A one-dimensional cluster A₂BC with contact forces

The real line holds two bosons A of mass 2, one particle B of mass 4 and one particle C of mass 1. H = Σpᵢ²/2mᵢ + Σgᵢⱼδ(xᵢ − xⱼ) over six pairs (ħ = 1), where g(AA) = −2, g(AB) = −1, g(AC) = 1 and g(BC) = −4. Is A₂BC stable, and where is the bottom E of its spectrum?

Decimal bounds, including those on the margin of stability, are rounded outwards (lower ones down, upper ones up). Percentages come from the printed bounds.

A pair of reduced mass μ has the cusp exp(−κ|x|), with κ = −μg: κ(AA) = 2 × 1 = 2, κ(AB) = 1 × 4/3 = 4/3, κ(AC) = −1 × 2/3 = −2/3 and κ(BC) = 4 × 4/5 = 16/5. So A₂ is bound at −½ × 2 × 2 = −2, AB is bound at −½ × 4/3 × 1 = −2/3 and BC is bound at −½ × 16/5 × 4 = −32/5.

Hall–Post: the internal kinetic energy is the sum of the pairs' relative ones with weights (mᵢ + mⱼ)/9, and each weight divides that pair's energy. Dropping the AC repulsion leaves E ≥ −2/(4/9) − 2 × (2/3)/(2/3) − (32/5)/(5/9) = −901/50 = −18.0200.

Barta: E is at least the least Hψ/ψ of any positive ψ. The product ψ of the six cusps cancels every δ, and decays in each gap at the rate a = Σκ of the pairs spanning it. With vᵢ = −∂ᵢ ln ψ/mᵢ, the six orderings up to reflection have
ordering | a | v | Hψ/ψ = −Σ½mv² | probability
AABC | 8/3, 4/3, 28/15 | −4/3, 2/3, −2/15, 28/15 | −16/9 − 4/9 − 8/225 − 392/225 = −4 | 242/455
AACB | 8/3, 4/3, 88/15 | −4/3, 2/3, −68/15, 22/15 | −16/9 − 4/9 − 2312/225 − 968/225 = −84/5 | 11/65
ABAC | 8/3, 88/15, 28/15 | −4/3, −4/5, 2, 28/15 | −16/9 − 32/25 − 4 − 392/225 = −44/5 | 11/91
ABCA | 8/3, 88/15, 8/3 | −4/3, −4/5, 16/5, 4/3 | −16/9 − 32/25 − 128/25 − 16/9 = −448/45 | 11/130
ACAB | 8/3, 88/15, 88/15 | −4/3, −16/5, 0, 22/15 | −16/9 − 128/25 − 968/225 = −56/5 | 1/26
BAAC | 88/15, 88/15, 28/15 | −22/15, 0, 2, 28/15 | −968/225 − 4 − 392/225 = −452/45 | 5/91
The least value, in AACB, proves E ≥ −84/5 = −16.8000. The probabilities go as 1/Πa, and averaging gives E ≤ −3576/455 ≤ −7.8593.

The v need not be a gradient. Squaring ∂ᵢ + mᵢvᵢ proves E ≥ −max Σ½mv² whenever the separation speeds of two neighbours, before and after their exchange, add up to at least −2g: 4 for AA, 2 for AB, −2 for AC and 8 for BC. The optimum rounds to this, with v reversed and negated in mirror images.
ordering | v | Σ½mv²
AABC | −1.54, 0.46, −0.34, 3.51 | 8.97445
AACB | −1.13, 0.87, −3.22, 0.93 | 8.9478
ABAC | −1.36, −0.8, 2, 1.89 | 8.91565
ABCA | −1.02, −0.88, 3.12, 1.23 | 8.9693
ACAB | −1.21, −2.51, −0.42, 1.44 | 8.93775
BAAC | −1.39, 0.05, 2.05, 1.35 | 8.98045
In AABC, for instance, AA has 2 × 2 = 4, AB has −0.8 + 2.8 = 2 with ABAC and BC has 3.85 + 4.15 = 8 with AACB. Hence E ≥ −8.98045.

For an upper bound, let the rate in a gap depend freely on the two groups that it separates: a = 2.6 for A–ABC, 4.7 for B–A₂C, 2.9 for C–A₂B, 1.3 for A₂–BC and 5.7 for AB–AC.
ordering | probability | v | Σ½mv² | contacts Σga
AABC | 0.4226 | −1.3, 0.65, −0.4, 2.9 | 6.638 | −5.2 − 1.3 − 11.6 = −18.1
AACB | 0.2607 | −1.3, 0.65, −3.4, 1.175 | 10.65 | −5.2 + 1.3 − 18.8 = −22.7
ABAC | 0.0964 | −1.3, −0.775, 1.4, 2.9 | 9.056 | −2.6 − 5.7 + 2.9 = −5.4
ABCA | 0.1075 | −1.3, −0.775, 3.1, 1.3 | 9.386 | −2.6 − 22.8 + 2.6 = −22.8
ACAB | 0.0595 | −1.3, −3.1, 0.5, 1.175 | 9.506 | 2.6 + 5.7 − 4.7 = 3.6
BAAC | 0.0533 | −1.175, −0.5, 1.4, 2.9 | 9.176 | −4.7 − 11.4 + 2.9 = −13.2
The unrounded entries give E ≤ −8.5096, and sums of 3, 8 and 24 such functions, with identical particles told apart and then symmetrized, give −8.5928, −8.6536 and −8.6668 (0.74 s).

Against E ≤ −8.6668, relative gaps are 108% for Hall–Post, 94% for Barta and 3.3% for the unrounded v, whose bound is −8.9568 (10 ms). Dropping the AC repulsion lowers that to −10.851. Uncertified, the optimum's multipliers (and the trial state) give probability 0.350 (0.397) to AABC, 0.328 (0.282) to AACB and 0.098 (0.108) to ABCA, the trial state's three likeliest orderings, while ⟨δ⟩ is 2.16 (2.09) for AA, 1.30 (1.15) for AB, 0.50 (0.67) for AC and 3.00 (3.05) for BC.

The same bound on the fragments gives thresholds of −42/5 for A₂ + BC, at least −6.4888 for A + ABC, at least −4.3344 for C + A₂B, at least −2.0001 for B + A₂C and −2/3 for AB + AC. So A₂BC is stable, by at least 0.2668 and at most 0.5568, against A₂ + BC.